Proving the ground-state spin of a seven-site cluster with nine bonds as the repulsion varies

The seven sites have one orbital each, and the nine bonds are 1–2–3–4–5–6, 1–5, 1–7, 2–6 and 2–7. The Hamiltonian is H = −t Σ hᵢⱼ + U Σ nᵢ↑nᵢ↓ + V Σ (nᵢ − 1)(nⱼ − 1), where hᵢⱼ = Σσ (c†ᵢσ cⱼσ + h.c.) hops along a bond. Here t = 1 and V = 1.5 on the bonds, so energies are in units of t.

E(S) is the finite model's lowest energy with four electrons and total spin S. Which spin is lowest at each point of 6 ≤ U ≤ 16?

Lower bounds are rounded down, intervals where the spin is proved are rounded inwards, and those that contain a crossing outwards. Percentages come from the printed intervals.

The one-electron levels are −2.733, −1.157, −0.708, −0.252, 0.934, 1.751 and 2.165, so four free electrons close a shell below a gap of 0.449. Values on a grid prove nothing in between, but each E is a minimum of functions linear in U, and so is concave. It therefore lies above the chord through any two lower bounds, between their points, and below the straight line ⟨H(U)⟩ of any one trial state, whose slope is that state's number of doubly occupied sites. The lower bounds below come from verified Cholesky factorizations (the numbers of multiplets are 196 for S = 0 and 210 for S = 1; 0.3 s in all), and the lines from the lowest state at each point, rounded upwards.

U | E(0) ≥ | line above E(0) | E(1) ≥ | line above E(1) | other spins ≥
6 | −5.3028 | −6.7199 + 0.2363U | −5.2022 | −6.343 + 0.1902U | −3.6772
8 | −4.9379 | −6.0694 + 0.1415U | −4.8997 | −5.8555 + 0.1195U | −3.6772
9 | −4.8106 | −5.8412 + 0.1146U | −4.7919 | −5.6659 + 0.0972U | −3.6772
10 | −4.7065 | −5.6521 + 0.0946U | −4.7036 | −5.5056 + 0.0803U | −3.6772
10.5 | −4.6613 | −5.5691 + 0.0865U | −4.6653 | −5.4347 + 0.0733U | −3.6772
12 | −4.5467 | −5.3563 + 0.0675U | −4.5683 | −5.2523 + 0.0571U | −3.6772
16 | −4.3414 | −4.9655 + 0.0391U | −4.3955 | −4.9185 + 0.0327U | −3.6772

The lines above E(1) from U = 12 and 16 meet at U ≈ 13.680, at a height of −4.4712. The nearest rival chord, under E(0), is at −4.4605 there and clears both ends too, so S = 1 on that whole interval. Between U = 10 and 10.5, the chord under E(1) minus the line −5.6521 + 0.0946U above E(0) goes from 0.0025 to −0.0065, which gives S = 0 from 10 up to 10.13. Between U = 10.5 and 10, the chord under E(0) minus the line −5.4347 + 0.0733U above E(1) goes from 0.00375 to −0.0048, which gives S = 1 from 10.5 down to 10.29. The points were chosen one at a time, each near the middle of a long stretch that was still open. Using every interval's chords and the lines from its two ends, they decide this much:

point added | proved | share of the range left open
6 and 16 | S = 0 on (6, 6.64); S = 1 on (15.16, 16) | 85%
12 | S = 0 on (6, 6.76); S = 1 on (11.71, 16) | 50%
8 | S = 0 on (6, 8.64); S = 1 on (11.5, 16) | 29%
10 | S = 0 on (6, 8.86) and (9.28, 10.09); S = 1 on (11.11, 16) | 14%
10.5 | S = 0 on (6, 8.86) and (9.28, 10.13); S = 1 on (10.29, 16) | 5.8%
9 | S = 0 on (6, 10.13); S = 1 on (10.29, 16) | 1.6%

The singlet and the triplet cross somewhere in 10.13 ≤ U ≤ 10.29. At U = 10 their lines' slopes are 0.0946 and 0.0803, so raising U favours the triplet.